Order of two Bloch levels at k = (0, 0, 1) in a body-centred tetragonal lattice with space group I422

A particle in the infinite continuum has H = −∇² + V, with

V = 0.5 C₁ − 0.8 C₂
C₁ = cos x cos 3z + cos y cos 3z
C₂ = sin 2x sin y sin z − sin x sin 2y sin z

The coordinates are the phases bᵢ·r of the conventional cell's reciprocal basis, so ∇² = ∂x² + ∂y² + 0.25∂z², with energies in units of ħ²b₁²/2m. Reciprocal vectors G = (h, j, l) have integer entries with h + j + l even, and |G|² = h² + j² + 0.25l².

At Bloch vector k = (0, 0, 1), sector A is odd under (x, y, z) → (−x, y, −z) and (−y, −x, −z). Sector B is even under (−x, y, −z) and (y, −x, z). Bound their lowest levels, E_A and E_B, and Δ = E_B − E_A.

Bounds are rounded outwards (lower ones down, upper ones up). Percentages, and bounds on Δ for this V, come from the printed numbers.

Term by term V ≥ −(0.5×2 + 0.8×2) = −2.6, and subdividing the cell proves V ≥ v = −1.24.

Sector A has symmetrized waves of kinetic energy 0.25, 2, 2.25, …, of which twelve are needed.

function | kinetic energy t | mean square
f₁ = sin z | 0.25 | 1/2
f₂ = cos x sin 2z + cos y sin 2z | 2 | 1/2
f₃ = cos x cos y sin z | 2.25 | 1/8
f₄ = cos 2x sin z + cos 2y sin z | 4.25 | 1/2
f₅ = sin 2x sin y − sin x sin 2y | 5 | 1/2
f₆ = cos x sin 4z + cos y sin 4z | 5 | 1/2
f₇ = sin 2x sin y cos 2z − sin x sin 2y cos 2z | 6 | 1/4
f₈ = sin 5z | 6.25 | 1/2
f₉ = cos x cos y sin 5z | 8.25 | 1/8
f₁₀ = sin 3x sin y cos z − sin x sin 3y cos z | 10.25 | 1/4
f₁₁ = cos 2x sin 5z + cos 2y sin 5z | 10.25 | 1/2
f₁₂ = sin 3x sin y cos 3z − sin x sin 3y cos 3z | 12.25 | 1/4

C₁f₁ = −(1/2) f₂ + (1/2) f₆
C₂f₁ = (1/2) f₅ − (1/2) f₇
Vf₁ = −0.25 f₂ − 0.4 f₅ + 0.25 f₆ + 0.4 f₇
C₁f₂ = −(1/2) f₁ − f₃ − (1/4) f₄ + (1/2) f₈ + f₉ + (1/4) f₁₁
C₂f₂ = (1/4) f₁₀ − (1/4) f₁₂
Vf₂ = −0.25 f₁ − 0.5 f₃ − 0.125 f₄ + 0.25 f₈ + 0.5 f₉ − 0.2 f₁₀ + 0.125 f₁₁ + 0.2 f₁₂

So f₁ has energy θ = 0.25, and squared couplings (after normalization) w₂ = 0.25² = 0.0625, w₅ = 0.4² = 0.16, w₆ = 0.25² = 0.0625 and w₇ = 0.4²/2 = 0.08. Orthogonal to f₁ and f₂, H ≥ t + v ≥ 2.25 − 1.24 = 1.01. So E = 0.135 is a lower bound if the Schur complement of H − E on f₁ and f₂ is nonnegative. Each other function lowers that by at most the product of its couplings over t + v − E, which leaves 1/2 × [[a, b], [b, c]], with
a = 0.115 − 0.2225/3.625 − 0.08/4.625 ≥ 0.0363
c = 1.865 − 0.0625/0.875 − 0.015625/2.875 − 0.0625/4.875 − 0.0625/6.875 − 0.035625/8.875 − 0.02/10.875 ≥ 1.7603
b = −0.25
As a > 0 and ac ≥ b², E_A ≥ 0.135. From above, f₁ + u f₂ has energy (0.25 − 0.5 u + 2 u²)/(1 + u²), and u = 0.14 gives E_A ≤ 0.215.

Sector B starts at t = 0.25, 1, 2, …, of which eleven are needed.

function | t | mean square
g₁ = cos z | 0.25 | 1/2
g₂ = cos x cos 2z + cos y cos 2z | 2 | 1/2
g₃ = cos x cos y cos z | 2.25 | 1/8
g₄ = cos 2x cos z + cos 2y cos z | 4.25 | 1/2
g₅ = cos x cos 4z + cos y cos 4z | 5 | 1/2
g₆ = sin 2x sin y sin 2z − sin x sin 2y sin 2z | 6 | 1/4
g₇ = cos 5z | 6.25 | 1/2
g₈ = cos x cos y cos 5z | 8.25 | 1/8
g₉ = sin 3x sin y sin z − sin x sin 3y sin z | 10.25 | 1/4
g₁₀ = cos 2x cos 5z + cos 2y cos 5z | 10.25 | 1/2
g₁₁ = sin 3x sin y sin 3z − sin x sin 3y sin 3z | 12.25 | 1/4

C₁g₁ = (1/2) g₂ + (1/2) g₅
C₂g₁ = (1/2) g₆
Vg₁ = 0.25 g₂ + 0.25 g₅ − 0.4 g₆
C₁g₂ = (1/2) g₁ + g₃ + (1/4) g₄ + (1/2) g₇ + g₈ + (1/4) g₁₀
C₂g₂ = −(1/4) g₉ + (1/4) g₁₁
Vg₂ = 0.25 g₁ + 0.5 g₃ + 0.125 g₄ + 0.25 g₇ + 0.5 g₈ + 0.2 g₉ + 0.125 g₁₀ − 0.2 g₁₁

Here θ = 0.25, and w₂ = 0.25² = 0.0625, w₅ = 0.25² = 0.0625 and w₆ = 0.4²/2 = 0.08. Keeping g₁ and g₂, with E = −0.241 below 1 − 1.24:
a = 0.491 − 0.0625/4.001 − 0.08/5.001 ≥ 0.4593
c = 2.241 − 0.0625/1.251 − 0.015625/3.251 − 0.0625/5.251 − 0.0625/7.251 − 0.035625/9.251 − 0.02/11.251 ≥ 2.16
b = 0.25
As a > 0 and ac ≥ b², E_B ≥ −0.241. From above, g₁ + u g₂ has energy (0.25 + 0.5 u + 2 u²)/(1 + u²), and u = −0.14 gives E_B ≤ 0.215.

So far −0.456 ≤ Δ ≤ 0.08, which leaves the order open. Now let P project on a sector's n functions of least kinetic energy, listed above or not. Ritz's upper bound ignores the rest. Schur's lower bound keeps the couplings to them, but lowers V to −1.24 among them. Aronszajn's lowers W = V + 1.24 ≥ 0 to WP(PWP)⁻¹PW, and also bounds the second level, which Temple's inequality needs.

sector | n | Ritz (upper) | Schur | Aronszajn | Temple | (upper − best lower)/splitting | time
A | 1 | 0.25 | 0.08 | 0.09 | −0.33 | 502% | 4 ms
A | 4 | 0.215 | 0.136 | 0.141 | 0.027 | 232% | 4 ms
A | 10 | 0.15611 | 0.15517 | 0.15520 | 0.15128 | 2.9% | 6 ms
A | 22 | 0.15558 | 0.15527 | 0.15528 | 0.15332 | 0.94% | 8 ms
A | 51 | 0.1553063 | 0.1553046 | 0.1553046 | 0.1552861 | 0.0053% | 11 ms
A | 113 | 0.15530478 | 0.15530475 | 0.15530475 | 0.15530441 | 9.4×10⁻⁵% | 30 ms
B | 1 | 0.25 | −0.25 | −0.25 | no bound | 1567% | 4 ms
B | 3 | 0.215 | 0.178 | 0.179 | −0.100 | 113% | 4 ms
B | 7 | 0.215 | 0.179 | 0.180 | −0.010 | 110% | 4 ms
B | 18 | 0.18740 | 0.18718 | 0.18718 | 0.18418 | 0.69% | 5 ms
B | 43 | 0.187218 | 0.187206 | 0.187206 | 0.186934 | 0.038% | 9 ms
B | 98 | 0.18720733 | 0.18720731 | 0.18720731 | 0.18720705 | 6.3×10⁻⁵% | 21 ms

Hence 0.03190253 ≤ Δ ≤ 0.03190258, and A is lower. Among all the levels at this k (uncertified), E_A is band 1 and E_B is band 2.

First-order perturbation theory gives Δ = 0, missing the splitting. Second order gives 0.25 − 0.0625/1.75 − 0.2225/4.75 − 0.08/5.75 ≈ 0.1535306 for A, which is provably too low, by about 5.6% of |Δ|. For B it gives 0.25 − 0.0625/1.75 − 0.0625/4.75 − 0.08/5.75 ≈ 0.1872148, which is provably too high, by about 0.023% of |Δ|.

By Hellmann–Feynman, ⟨C⟩ is a level's slope in that term's amplitude. Every term has mean 0 in f₁ and g₁. The means in the converged states are uncertified, and the last column is proved.

term | mean in state A | in state B | Δ without the term
C₁ | −0.19 | −0.20 | [0.0338, 0.0339]
C₂ | 0.11 | 0.03 | [−0.000001, 0.000001]